Two-electron density-matrix bounds for fumaronitrile (C₄H₂N₂), (12e, 12o)

The model geometry is planar C2h, with these bond lengths in Å: C1–N1, C4–N2 1.15; C1–C2, C3–C4 1.41; C2–C3 1.34; C2–H1, C3–H2 1.08. Angles: N1–C1–C2 180°, C3–C4–N2 180°, C1–C2–C3 122°, H1–C2–C3 122°. Dihedral: C1–C2–C3–C4 180°. H is the Coulomb Hamiltonian of 12 electrons in the 12 natural orbitals of a ¹Ag CASSCF/cc-pVDZ solution, with 14 inner orbitals (7 ag, 7 bu) kept full. This finite model is defined by its integrals in double precision, and its lower bounds say nothing about the continuum.

Orbitals (C2h labels; main atomic weights):
1 (ag): σ(C2–C3); C2/C3 2p 74%, C2/C3 2s 23%
2 (au): π(C–N, C–C); C1/C4 2p 40%, C2/C3 2p 34%
3 (bg): π(C–N); C1/C4 2p 49%, N 2p 48%
4 (bu), 5 (ag): in-plane π(C–N); N 2p 53%, C1/C4 2p 46%
6 (au): π(C2–C3); C2/C3 2p 61%, N 2p 31%
7 (bg): mixed π; C2/C3 2p 55%, N 2p 31%
8 (bu): in-plane π*(C–N); C1/C4 2p 49%, N 2p 46%
9 (ag): in-plane π*(C–N); C1/C4 2p 51%, N 2p 46%
10 (au): π*(C–N); C1/C4 2p 52%, N 2p 42%
11 (bg): π*(C–N, C–C); C2/C3 2p 42%, C1/C4 2p 37%
12 (bu): σ*(C2–C3); C2/C3 2p 49%, C2/C3 2s 46%

The determinant Φ with occupations |222222000000⟩ lies at −261.5097 hartree. E is H's lowest singlet eigenvalue, in millihartree (mEh) from there, and −E will be called the correlation energy. How closely does each positivity condition bound E, and what does it forbid?

Energy bounds are rounded outwards (lower ones down, upper ones up). The gaps and percentages that follow come from the printed numbers, and are rounded down where marked ≥.

⟨H⟩ is linear in the one- and two-electron density matrices (the moments), so its minimum under conditions that every state obeys is a lower bound, here certified in interval arithmetic. The minimizing moments are called the optimum. With annihilators a, occupations n = a†a and their total N, ⟨B†B⟩ ≥ 0 for any linear combination B of monomials aa (D), a†a† (Q) or a†a (G). For aaa (T1) or a†aa (T2), the three-electron terms cancel in ⟨B†B + BB†⟩ ≥ 0. The moments are spin-invariant, and obey the sum rules ⟨X(N − 12)⟩ = ⟨XS_z⟩ = 0 for X = 1 or a†a. So the 12 electrons form 21 singlet and 45 triplet pairs, as do the 12 holes. The 1,428 distinct moments fill blocks of these sizes.
operators | Ag | Bg | Au | Bu
D, Q, spin 0 | 24 | 18 | 18 | 18
D, Q, spin 1 | 12 | 18 | 18 | 18
G, spin 0 | 36 | 36 | 36 | 36
G, spin 1 | 36 | 36 | 36 | 36
T1, spin 1/2 | 143 | 143 | 143 | 143
T1, spin 3/2 | 55 | 55 | 55 | 55
T2, spin 1/2 | 432 | 432 | 432 | 432
T2, spin 3/2 | 198 | 198 | 198 | 198

H couples Φ by V = 77 mEh to a function with occupations |222220200000⟩ that lies Δ = 546 above it, so those two alone reach about Δ/2 − √(V² + Δ²/4) = −11. Full CI (56,928 ¹Ag functions) gives a state Ψ with the leading weights |222222000000⟩ 0.839, |222220200000⟩ 0.017, |222112011000⟩ 0.016, |212221100010⟩ 0.010, |221221100100⟩ 0.0067, |221122001100⟩ 0.0042 and occupations 1.983, 1.947, 1.939, 1.938, 1.938, 1.908, 0.103, 0.063, 0.062, 0.057, 0.045, 0.017. Ψ proves E ≤ −220.299 and is numerically exact, so a lower bound's gap to that is its own slack. Among cheaper upper bounds, CISD (191 functions) gives −194, CISDT (1,511 functions) gives −195 and CISDTQ (7,162 functions) gives −218.54.

In the ladder, Pauli caps each spin orbital at one electron. An eigenvalue is the least value of a condition's mean square over B with coefficients of norm 1, and the last column has those below −10⁻⁵ of the next two conditions, at each optimum.
conditions | E ≥ | gap | gap over −E | seconds | eigenvalues
D | −8492 | 8271.701 | 3755% | 1.1 | Q −4.4, G −27
D+Pauli | −7798 | 7577.701 | 3440% | 1.3 | Q −1.0, G −8.7
DQ | −5102 | 4881.701 | 2216% | 1.2 | G −5.0, T1 −0.50
DG | −242.1 | 21.801 | 9.9% | 1.7 | Q −0.034, T1 −0.034
DQG | −237.91 | 17.611 | 8.0% | 1.8 | T1 −0.010, T2 −0.017
DQG+T1 | −228.96 | 8.661 | 3.9% | 4.8 | T2 −0.0058
DQG+T2 | −222.186 | 1.887 | 0.86% | 40 | –
DQG+T1+T2 | −222.186 | 1.887 | 0.86% | 52 | –

D alone lets orbital 1 [σ(C2–C3)] hold 5.31 electrons, and Pauli closes 8.4% of the D gap.

The D+Pauli optimum violates Q, for example on orbital 1 [σ(C2–C3)]. For B = a†₁↑a†₁↓, B†B = (1−n₁↑)(1−n₁↓) = 1 − n₁↑ − n₁↓ + n₁↑n₁↓ has the mean 0.004 in Ψ, but −0.994 in that optimum. In all, Q closes 36% of the D+Pauli gap. Imposing this inequality alone gives E ≥ −7462, or 12% of the gain from Q.

The DQ optimum violates G, for example on orbitals 5 [in-plane π(C–N)] and 11 [π*(C–N, C–C)]. For B = a†₅↑a₁₁↑, B†B = (1−n₅↑)n₁₁↑ = n₁₁↑ − n₅↑n₁₁↑ has the mean 0.002 in Ψ, but −1.732 in that optimum. In all, G closes 99.6% of the DQ gap. Imposing this inequality alone gains next to nothing. All of G on these 2 orbitals gains next to nothing.

The DG optimum violates Q, for example on orbitals 4, 5 [in-plane π(C–N)] and 9 [in-plane π*(C–N)]. Take B₁ = a†₉↑a†₉↓, B₂ = a†₅↑a†₅↓ and B₃ = a†₄↑a†₄↓.
rounded mean of | Ψ | DG
B₁†B₁ = (1−n₉↑)(1−n₉↓) = 1 − n₉↑ − n₉↓ + n₉↑n₉↓ | 0.948 | 0.948
B₂†B₂ = (1−n₅↑)(1−n₅↓) = 1 − n₅↑ − n₅↓ + n₅↑n₅↓ | 0.010 | 0.003
B₃†B₃ = (1−n₄↑)(1−n₄↓) = 1 − n₄↑ − n₄↓ + n₄↑n₄↓ | 0.010 | 0.002
B₁†B₂ = a₉↓a₉↑a†₅↑a†₅↓ = a†₅↑a†₅↓a₉↓a₉↑ | −0.067 | −0.074
B₁†B₃ = a₉↓a₉↑a†₄↑a†₄↓ = a†₄↑a†₄↓a₉↓a₉↑ | −0.066 | −0.071
B₂†B₃ = a₅↓a₅↑a†₄↑a†₄↓ = a†₄↑a†₄↓a₅↓a₅↑ | 0.009 | −0.002
For B = B₁ + 5B₂ + 5B₃, the last column gives ⟨B†B⟩ = 0.948 + 25×0.003 + 25×0.002 − 10×0.074 − 10×0.071 − 50×0.002 = −0.477, against 0.568 in Ψ. In all, Q closes 19% of the DG gap. Imposing this 3×3 block alone gains next to nothing. All of Q on these 3 orbitals gains next to nothing.

The DQG optimum violates T1, for example on orbitals 2 [π(C–N, C–C)], 3 [π(C–N)], 7 [mixed π], 10 [π*(C–N)] and 11 [π*(C–N, C–C)]. Take B₁ = a₁₁↑a₇↑a₃↑ and B₂ = a₁₀↑a₇↑a₂↑ (braces are anticommutators).
rounded mean of | Ψ | DQG
{B₁†, B₁} = n₃↑n₇↑n₁₁↑ + (1−n₃↑)(1−n₇↑)(1−n₁₁↑) = 1 − n₃↑ − n₇↑ − n₁₁↑ + n₃↑n₇↑ + n₃↑n₁₁↑ + n₇↑n₁₁↑ | 0.013 | 0.007
{B₂†, B₂} = n₂↑n₇↑n₁₀↑ + (1−n₂↑)(1−n₇↑)(1−n₁₀↑) | 0.007 | 0.003
{B₁†, B₂} = [n₇↑ + (1−n₇↑)]a†₃↑a†₁₁↑a₁₀↑a₂↑ = a†₃↑a†₁₁↑a₁₀↑a₂↑ | 0.007 | 0.009
In the last column the cross term's size exceeds the Cauchy–Schwarz limit √(0.007×0.003) = 0.005. For B = B₁ − B₂, ⟨B†B + BB†⟩ = 0.007 + 0.003 − 2×0.009 = −0.008, against 0.006 in Ψ. In all, T1 closes 51% of the DQG gap. Imposing this 2×2 block alone gives E ≥ −237.82, or 1.0% of the gain from T1. All of T1 on these 5 orbitals gives E ≥ −237.71, or 2.2% of that gain.

The DQG optimum violates T2, for example on orbitals 4, 5 [in-plane π(C–N)], 7 [mixed π] and 8, 9 [in-plane π*(C–N)]. Take B₁ = a†₇↑a₈↑a₄↑ and B₂ = a†₇↑a₉↑a₅↑.
rounded mean of | Ψ | DQG
{B₁†, B₁} = n₄↑(1−n₇↑)n₈↑ + (1−n₄↑)n₇↑(1−n₈↑) = n₇↑ − n₄↑n₇↑ + n₄↑n₈↑ − n₇↑n₈↑ | 0.0160 | 0.0164
{B₂†, B₂} = n₅↑(1−n₇↑)n₉↑ + (1−n₅↑)n₇↑(1−n₉↑) | 0.0156 | 0.0113
{B₁†, B₂} = [(1−n₇↑) + n₇↑]a†₄↑a†₈↑a₉↑a₅↑ = a†₄↑a†₈↑a₉↑a₅↑ | −0.0140 | −0.0151
In the last column the cross term's size exceeds the Cauchy–Schwarz limit √(0.0164×0.0113) = 0.0136. For B = B₁ + B₂, ⟨B†B + BB†⟩ = 0.0164 + 0.0113 − 2×0.0151 = −0.0025, against 0.0036 in Ψ. In all, T2 closes 89% of the DQG gap. Imposing this 2×2 block alone gives E ≥ −237.89, or 0.1% of the gain from T2. All of T2 on these 5 orbitals gives E ≥ −237.87, or 0.3% of that gain.

The DQG+T1 optimum violates T2, for example on orbitals 1 [σ(C2–C3)], 3 [π(C–N)], 6 [π(C2–C3)], 7 [mixed π], 8, 9 [in-plane π*(C–N)], 11 [π*(C–N, C–C)] and 12 [σ*(C2–C3)]. Take B₁ = a†₃↓a₁₂↑a₉↑, B₂ = a†₆↓a₁₂↑a₈↑, B₃ = a†₁₁↓a₁₂↑a₁↑ and B₄ = a†₇↓a₁₂↑a₁↑.
rounded mean of | Ψ | DQG+T1
{B₁†, B₁} = (1−n₃↓)n₉↑n₁₂↑ + n₃↓(1−n₉↑)(1−n₁₂↑) = n₃↓ − n₃↓n₉↑ − n₃↓n₁₂↑ + n₉↑n₁₂↑ | 0.93614 | 0.93445
{B₂†, B₂} = (1−n₆↓)n₈↑n₁₂↑ + n₆↓(1−n₈↑)(1−n₁₂↑) | 0.92034 | 0.91872
{B₃†, B₃} = n₁↑(1−n₁₁↓)n₁₂↑ + (1−n₁↑)n₁₁↓(1−n₁₂↑) | 0.00100 | 0.00095
{B₄†, B₄} = n₁↑(1−n₇↓)n₁₂↑ + (1−n₁↑)n₇↓(1−n₁₂↑) | 0.00090 | 0.00080
{B₁†, B₂} = −[n₁₂↑ + (1−n₁₂↑)]a†₆↓a†₉↑a₈↑a₃↓ = −a†₆↓a†₉↑a₈↑a₃↓ | −0.00288 | −0.00192
{B₁†, B₃} = −[n₁₂↑ + (1−n₁₂↑)]a†₉↑a†₁₁↓a₃↓a₁↑ = −a†₉↑a†₁₁↓a₃↓a₁↑ | 0.00328 | 0.01162
{B₁†, B₄} = [n₁₂↑ + (1−n₁₂↑)]a†₇↓a†₉↑a₃↓a₁↑ = a†₇↓a†₉↑a₃↓a₁↑ | 0.00272 | 0.01321
{B₂†, B₃} = −[n₁₂↑ + (1−n₁₂↑)]a†₈↑a†₁₁↓a₆↓a₁↑ = −a†₈↑a†₁₁↓a₆↓a₁↑ | −0.00797 | −0.00928
{B₂†, B₄} = [n₁₂↑ + (1−n₁₂↑)]a†₇↓a†₈↑a₆↓a₁↑ = a†₇↓a†₈↑a₆↓a₁↑ | −0.01052 | −0.01684
{B₃†, B₄} = −[n₁↑n₁₂↑ − (1−n₁↑)(1−n₁₂↑)]a†₇↓a₁₁↓ = (1 − n₁↑ − n₁₂↑)a†₇↓a₁₁↓ | −0.00011 | −0.00024
For B = B₁ − B₂ − 24B₃ − 34B₄, the last column gives ⟨B†B + BB†⟩ = 0.93445 + 0.91872 + 576×0.00095 + 1156×0.00080 + 2×0.00192 − 48×0.01162 − 68×0.01321 − 48×0.00928 − 68×0.01684 − 1632×0.00024 = −0.10927, against 1.85880 in Ψ. In all, T2 closes 78% of the DQG+T1 gap. Imposing this 4×4 block alone gains next to nothing. All of T2 on these 8 orbitals gives E ≥ −228.79, or 2.5% of the gain from T2.

The optima's moments, here and above, are uncertified. In this selection, n with no arrow counts both spins, and S is an orbital's spin.
rounded mean of | Ψ | DQG+T1+T2 | DQG+T1 | DQG | DQ
n₁ | 1.983 | 1.983 | 1.980 | 1.979 | 1.000
n₂ | 1.947 | 1.946 | 1.945 | 1.941 | 1.000
n₃ | 1.939 | 1.938 | 1.934 | 1.930 | 1.000
n₄ | 1.938 | 1.936 | 1.933 | 1.932 | 1.000
n₅ | 1.938 | 1.936 | 1.932 | 1.931 | 1.000
n₆ | 1.908 | 1.906 | 1.899 | 1.884 | 1.000
n₇ | 0.103 | 0.105 | 0.116 | 0.131 | 1.000
n₈ | 0.063 | 0.065 | 0.069 | 0.069 | 1.000
n₉ | 0.062 | 0.064 | 0.066 | 0.067 | 1.000
n₁₀ | 0.057 | 0.059 | 0.062 | 0.065 | 1.000
n₁₁ | 0.045 | 0.046 | 0.047 | 0.051 | 1.000
n₁₂ | 0.017 | 0.017 | 0.017 | 0.019 | 1.000
a†₇↑a†₇↓a₆↓a₆↑ | −0.131 | −0.132 | −0.136 | −0.168 | 0.000
a†₈↑a†₈↓a₄↓a₄↑ | −0.068 | −0.069 | −0.073 | −0.073 | 0.000
a†₉↑a†₉↓a₅↓a₅↑ | −0.067 | −0.068 | −0.071 | −0.072 | 0.000
S₄·S₅ | −0.014 | −0.014 | −0.015 | −0.016 | 0.000
S₈·S₉ | −0.014 | −0.014 | −0.014 | −0.014 | 0.000

So −222.186 ≤ E ≤ −220.299. CISD provably holds at least 194/237.91 ≥ 81.5% of the correlation energy by DQG, and 194/222.186 ≥ 87.3% by DQG+T1+T2.